Counting the levels of the isochrone potential

In the continuum in three dimensions, H = −½∇² + V(r) (ħ = 1, unit mass), with V(r) = −4/(1 + √(1 + r²)). For E = −0.1, −0.17 and −0.3, limit the number N(ℓ) of levels below E with angular momentum ℓ, and the total Σ(2ℓ + 1)N(ℓ).

Limits and their constants are rounded outwards to the digits shown (lower ones down, upper ones up), before being turned into whole counts; bounds on q may have an extra margin. The tables' limits and the percentages come from the printed numbers.

In t = ln r, N(ℓ) counts the levels of −d²/dt² − q below −λ², where λ = ℓ + ½ and q = r²(E − V)/0.5. At E = −0.1, q = 8r²/(1 + √(1 + r²)) − 0.2r², which peaks at r ≈ 20 and vanishes at 39.0. As q ≤ 72.21 ≤ 8.5², only ℓ ≤ 7 can count (Hardy). Each nodal interval needs its own share of ∫q₊^p dt, where q₊ = max(q, 0) (Bargmann for p = 1, otherwise Glaser–Martin–Grosse–Thirring):
∫q₊ dt ≈ 128.03, times 1/2, gives N ≤ 64.02/λ
∫q₊² dt ≈ 6422.9, times 3/16, gives N ≤ 1205/λ³
∫q₊⁴ dt ≈ 2.3357×10⁷, times 945/8192, gives N ≤ 2695000/λ⁷
∫√q₊ dt ≈ 21.816, times 2/π, gives N ≤ 13.89, as V is monotonic (Calogero–Cohn)
Solvable wells in t, with y ∝ r^b, give both limits. Morse's c + A(2y − y²) has ⌈(√A − √(λ² − c))/|b| − ½⌉ levels. A negative count means none. Interval arithmetic proves:
(a) Aimed at ℓ = 5, y = r/20 allows q ≥ −8.81 + 81(2y − y²), so N ≥ ⌈8.500 − √(λ² + 8.81)⌉.
(b) Aimed at ℓ = 0, y = (r/20)^(5/4) allows q ≥ −0.54 + 72(2y − y²), so N ≥ ⌈6.288 − 4√(λ² + 0.54)/5⌉.
(c) Aimed at ℓ = 0, y = r/20 allows q ≤ 74(2y − y²), so N ≤ ⌈8.103 − λ⌉.
The table has the three integral limits that depend on λ, which are to be rounded down, and the lettered ones, which are to be rounded up. Then come the range that all the limits prove, Calogero and Cohn's included, and the true N from a validated node count.
ℓ | p=1 | p=2 | p=4 | (a) | (b) | (c) | proved | N
0 | 128.1 | 9640 | 345000000 | 5.49 | 5.57 | 7.61 | 6–8 | 7
1 | 42.7 | 358 | 158000 | 5.17 | 4.95 | 6.61 | 6–7 | 6
2 | 25.7 | 77.2 | 4420 | 4.61 | 4.20 | 5.61 | 5–6 | 5
3 | 18.3 | 28.2 | 419 | 3.91 | 3.42 | 4.61 | 4–5 | 5
4 | 14.3 | 13.3 | 72.2 | 3.10 | 2.64 | 3.61 | 4 | 4
5 | 11.7 | 7.25 | 17.8 | 2.25 | 1.84 | 2.61 | 3 | 3
6 | 9.85 | 4.39 | 5.50 | 1.35 | 1.05 | 1.61 | 2 | 2
7 | 8.54 | 2.86 | 2.02 | 0.43 | 0.25 | 0.61 | 1 | 1
The total, 195, is bracketed by 6 + 18 + 25 + 28 + 36 + 33 + 26 + 15 = 187 and 8 + 21 + 30 + 35 + 36 + 33 + 26 + 15 = 204. For ℓ ≤ 7, Bargmann alone allows 989, and all the integrals 484. Numerically, as λ rises from ½, N drops at λ ≈ 0.82, 2.29, 3.55, 4.71, 5.82, 6.91 and 7.97. These have Σλ ≈ 32.07 and Σλ³ ≈ 1195, which are 50% and 99% of their Lieb–Thirring limits, 64.02 and 1205.

At E = −0.17, q = 8r²/(1 + √(1 + r²)) − 0.34r², which peaks at r ≈ 12 and vanishes at 22.5. As q ≤ 39.4 ≤ 6.5², only ℓ ≤ 5 can count. The integrals are about 66.397, 1830.0, 1992400 and 15.268, so N ≤ 33.20/λ, 343.2/λ³, 229900/λ⁷ and 9.72.
(a) Aimed at ℓ = 4, y = r/11 allows q ≥ −8.89 + 47(2y − y²), so N ≥ ⌈6.355 − √(λ² + 8.89)⌉.
(b) Aimed at ℓ = 0, y = (r/12)^(5/4) allows q ≥ −0.72 + 40(2y − y²), so N ≥ ⌈4.559 − 4√(λ² + 0.72)/5⌉.
(c) Aimed at ℓ = 0, y = r/12 allows q ≤ 40(2y − y²), so N ≤ ⌈5.825 − λ⌉.
ℓ | p=1 | p=2 | p=4 | (a) | (b) | (c) | proved | N
0 | 66.4 | 2750 | 29500000 | 3.33 | 3.77 | 5.33 | 4–6 | 5
1 | 22.2 | 102 | 13500 | 3.01 | 3.18 | 4.33 | 4–5 | 4
2 | 13.3 | 21.97 | 377 | 2.46 | 2.44 | 3.33 | 3–4 | 3
3 | 9.49 | 8.01 | 35.8 | 1.75 | 1.67 | 2.33 | 2–3 | 2
4 | 7.38 | 3.77 | 6.16 | 0.95 | 0.89 | 1.33 | 1–2 | 2
5 | 6.04 | 2.07 | 1.52 | 0.09 | 0.10 | 0.33 | 1 | 1
The total, 75, is bracketed by 4 + 12 + 15 + 14 + 9 + 11 = 65 and 6 + 15 + 20 + 21 + 18 + 11 = 91.

At E = −0.3, q = 8r²/(1 + √(1 + r²)) − 0.6r², which peaks at r ≈ 6.6 and vanishes at 12.3. As q ≤ 19.27 ≤ 4.5², only ℓ ≤ 3 can count. The integrals are about 30.156, 408.05, 106750 and 9.9399, so N ≤ 15.08/λ, 76.51/λ³, 12320/λ⁷ and 6.33.
(a) Aimed at ℓ = 2, y = r/6.6 allows q ≥ −7.74 + 27(2y − y²), so N ≥ ⌈4.696 − √(λ² + 7.74)⌉.
(b) Aimed at ℓ = 0, y = (r/7)^(5/4) allows q ≥ −0.63 + 19(2y − y²), so N ≥ ⌈2.987 − 4√(λ² + 0.63)/5⌉.
(c) Aimed at ℓ = 0, y = r/6.6 allows q ≤ 20(2y − y²), so N ≤ ⌈3.973 − λ⌉.
ℓ | p=1 | p=2 | p=4 | (a) | (b) | (c) | proved | N
0 | 30.2 | 613 | 1580000 | 1.86 | 2.23 | 3.48 | 3–4 | 3
1 | 10.1 | 22.7 | 722 | 1.53 | 1.62 | 2.48 | 2–3 | 2
2 | 6.04 | 4.90 | 20.2 | 0.95 | 0.88 | 1.48 | 1–2 | 2
3 | 4.31 | 1.79 | 1.92 | 0.22 | 0.11 | 0.48 | 1 | 1
The total, 26, is bracketed by 3 + 6 + 5 + 7 = 21 and 4 + 9 + 10 + 7 = 30.